A quantum dot of 24 unit cubes in three layers

Layer 1:
A B C ·
D E F ·
G H I ·

Layer 2:
· J K ·
L M N ·
O P Q ·

Layer 3:
· · · ·
R S T ·
U V W X

Layers are stacked along z, with x to the right and y up the page. Bound the lowest eigenvalue λ of the continuum −∇² in the union of A to X, with ψ = 0 on its surface. How much does λ rise when one cube is removed?

Bounds, including those on each rise, are rounded outwards (lower ones down, upper ones up). Gaps and rises come from the printed bounds.

Enlarging the dot lowers λ, so the enclosing 4×3×3 box gives λ ≥ π²(1/16 + 1/9 + 1/9) ≥ 2.810. The ball of the same volume 24, with a radius just under 1.7895, lies lower too (Faber–Krahn), so λ ≥ π²/1.7895² ≥ 3.082. Along a wall-to-wall chord of length ℓ, the kinetic energy is at least π²/ℓ² per unit probability. Summed over the axis-parallel chords through a point, 1/ℓ² is 1/9 + 1/9 + 1/9 = 1/3 in D, E, F, G, H, I, M, N, P and Q; 1/16 + 1/9 + 1/4 = 61/144 in U, V and W; 1/9 + 1/9 + 1/4 = 17/36 in B, C, L, O, R, S and T; 1/9 + 1/4 + 1/4 = 11/18 in J and K; 1/9 + 1/9 + 1 = 11/9 in A; 1/16 + 1 + 1 = 33/16 in X. So λ ≥ π²/3 ≥ 3.289.

A plane section, which costs at least its own lowest level (certified separately), can replace two of the chords. Each cube then pays for its section and for the chord normal to it.

normal | sections and their lower bounds | a cheapest cube | λ ≥
x | BEHJMPSV, CFIKNQTW 2.72; ADGLORU 3.47; X 19.73 | V: 2.72 + π²/16 | 3.33
y | GHIOPQUVWX 2.17; DEFLMNRST 2.19; ABCJK 4.69 | G: 2.17 + π²/9 | 3.26
z | ABCDEFGHI 2.19; JKLMNOPQ 2.72; RSTUVWX 3.49 | D: 2.19 + π²/9 | 3.28

The inscribed 3×2×3 box DEFGHILMNOPQRSTUVW gives λ ≤ 17π²/36 ≤ 4.661. A better trial state mixes the normalized ground states of two boxes, each extended by zero: u₁ on DEFGHILMNOPQRSTUVW (3×2×3, level 4.661) and u₂ on BCEFHIJKMNPQ (2×3×2, level 6.032). Where they overlap, (∫uᵢuⱼ, ∫∇uᵢ·∇uⱼ) is (0.532, 1.76) for u₁u₂. These are rounded to the safe side, and ψ = 5u₁ + 2u₂ has ∫ψ² ≥ 39.64 and ∫|∇ψ|² ≤ 175.853, so λ ≤ 4.437.

Hersch's method gives each shared face its own number p, and adds p∫ψ² over that face to the energy on one side and −p∫ψ² on the other, which changes nothing in total. Each cube then separates into intervals with these Robin coefficients at their ends (∞ at walls), and λ is at least the lowest cube's level. The table gives each interval's two coefficients and its ground state, with rounded constants and coordinates measured within the cube, and adds up the exact levels, each rounded down.

cube | x ends: ground state | y | z | level ≥
A | (∞, −1.8): sinh(1.68x) | (−1.87, ∞): sinh(1.76(1−y)) | (∞, ∞): sin(πz) | −2.82 − 3.11 + 9.86 = 3.93
B | (1.8, 0.38): cos(1.26x − 0.96) | (−0.93, ∞): sin(0.455(1−y)) | (∞, −0.15): sin(1.47z) | 1.57 + 0.20 + 2.15 = 3.92
C | (−0.38, ∞): sin(1.28(1−x)) | (−0.69, ∞): sin(0.935(1−y)) | (∞, −0.47): sin(1.20z) | 1.64 + 0.87 + 1.43 = 3.94
D | (∞, −0.87): sin(0.616x) | (0.32, 1.87): sin(1.24(1−y) + 0.59) | (∞, −0.21): sin(1.42z) | 0.38 + 1.53 + 2.02 = 3.93
E | (0.87, 0.49): cos(1.09x − 0.67) | (0.4, 0.93): cos(1.07y − 0.36) | (∞, −0.4): sin(1.26z) | 1.19 + 1.14 + 1.59 = 3.92
F | (−0.49, ∞): sin(1.18(1−x)) | (0.48, 0.69): cos(1.03y − 0.44) | (∞, −0.44): sin(1.23z) | 1.38 + 1.05 + 1.50 = 3.93
G | (∞, −0.65): sin(0.990x) | (∞, −0.32): sin(1.34y) | (∞, −0.57): sin(1.09z) | 0.97 + 1.78 + 1.18 = 3.93
H | (0.65, 0.55): cos(1.04x − 0.56) | (∞, −0.4): sin(1.26y) | (∞, −0.54): sin(1.12z) | 1.08 + 1.59 + 1.25 = 3.92
I | (−0.55, ∞): sin(1.11(1−x)) | (∞, −0.48): sin(1.19y) | (∞, −0.52): sin(1.14z) | 1.23 + 1.40 + 1.30 = 3.93
J | (∞, 0.57): sin(1.87x) | (−1.67, ∞): sinh(1.52(1−y)) | (0.15, ∞): sin(1.66(1−z)) | 3.48 − 2.30 + 2.75 = 3.93
K | (−0.57, ∞): sin(1.09(1−x)) | (−1.18, ∞): sinh(0.748(1−y)) | (0.47, ∞): sin(1.82(1−z)) | 1.18 − 0.56 + 3.32 = 3.94
L | (∞, −1): x | (0.34, ∞): sin(1.76(1−y)) | (0.21, 0.78): cos(0.924z − 0.22) | 3.10 + 0.85 = 3.95
M | (1, 0.49): cos(1.13x − 0.72) | (0.3, 1.67): cos(1.20y − 0.25) | (0.4, 1.06): cos(1.11z − 0.35) | 1.28 + 1.42 + 1.22 = 3.92
N | (−0.49, ∞): sin(1.18(1−x)) | (0.36, 1.18): cos(1.12y − 0.31) | (0.44, 1.11): cos(1.14z − 0.37) | 1.38 + 1.25 + 1.30 = 3.93
O | (∞, −0.62): sin(1.03x) | (∞, −0.34): sin(1.32y) | (0.57, 0.71): cos(1.07z − 0.49) | 1.05 + 1.73 + 1.15 = 3.93
P | (0.62, 0.52): cos(1.02x − 0.55) | (∞, −0.3): sin(1.35y) | (0.54, 0.65): cos(1.04z − 0.48) | 1.03 + 1.82 + 1.07 = 3.92
Q | (−0.52, ∞): sin(1.14(1−x)) | (∞, −0.36): sin(1.30y) | (0.52, 0.51): cos(0.973z − 0.49) | 1.30 + 1.69 + 0.94 = 3.93
R | (∞, −0.78): sin(0.795x) | (0.12, ∞): sin(1.64(1−y)) | (−0.78, ∞): sin(0.795(1−z)) | 0.63 + 2.70 + 0.63 = 3.96
S | (0.78, 0.47): cos(1.06x − 0.64) | (0.29, ∞): sin(1.74(1−y)) | (−1.06, ∞): sinh(0.427(1−z)) | 1.11 + 3.01 − 0.19 = 3.93
T | (−0.47, ∞): sin(1.20(1−x)) | (0.2, ∞): sin(1.69(1−y)) | (−1.11, ∞): sinh(0.581(1−z)) | 1.43 + 2.85 − 0.34 = 3.94
U | (∞, −0.68): sin(0.949x) | (∞, −0.12): sin(1.49y) | (−0.71, ∞): sin(0.906(1−z)) | 0.90 + 2.22 + 0.82 = 3.94
V | (0.68, 0.55): cos(1.05x − 0.57) | (∞, −0.29): sin(1.36y) | (−0.65, ∞): sin(0.990(1−z)) | 1.11 + 1.85 + 0.97 = 3.93
W | (−0.55, 3.97): sin(0.752(1−x) + 0.19) | (∞, −0.2): sin(1.43y) | (−0.51, ∞): sin(1.15(1−z)) | 0.56 + 2.05 + 1.33 = 3.94
X | (−3.97, ∞): sinh(3.97(1−x)) | (∞, ∞): sin(πy) | (∞, ∞): sin(πz) | −15.74 + 9.86 + 9.86 = 3.98

Hence λ ≥ 3.92, set by B, E, H, M and P, which beats the planes' 3.33. Subdividing tightens this. Each row below uses the optimal p on its grid for the lower bound, and Rayleigh–Ritz with piecewise triquadratic functions for the upper one. Graded parts grow as 1:3:5 from both ends.

parts per side | numbers p | functions | lower | upper | gap/upper | time
1 | 44 | 99 | 3.94 | 4.16 | 5.3% | 10 ms
2 equal | 464 | 1127 | 4.01 | 4.12 | 2.7% | 60 ms
4 equal | 4160 | 10575 | 4.059 | 4.110 | 1.2% | 1.3 s
4 graded | 4160 | 10575 | 4.070 | 4.106 | 0.88% | 1.4 s
6 graded | 14544 | 37559 | 4.086 | 4.104 | 0.44% | 28 s

Removing a cube can only raise λ. The same method encloses the new level, here for seven of the cubes, favouring the well-occupied ones, beside the (uncertified) probability that each held before. Rises are measured from [4.086, 4.104].

removed | probability | lower | upper | rise
E | 9.9% | 5.383 | 5.459 | 31% to 34%
M | 22% | 8.35 | 8.62 | 103% to 111%
N | 8.9% | 5.314 | 5.394 | 29% to 33%
O | 3.7% | 4.672 | 4.743 | 13% to 17%
P | 13% | 5.98 | 6.13 | 45% to 51%
Q | 4.7% | 4.88 | 5.00 | 18% to 23%
S | 4.4% | 4.791 | 4.849 | 16% to 19%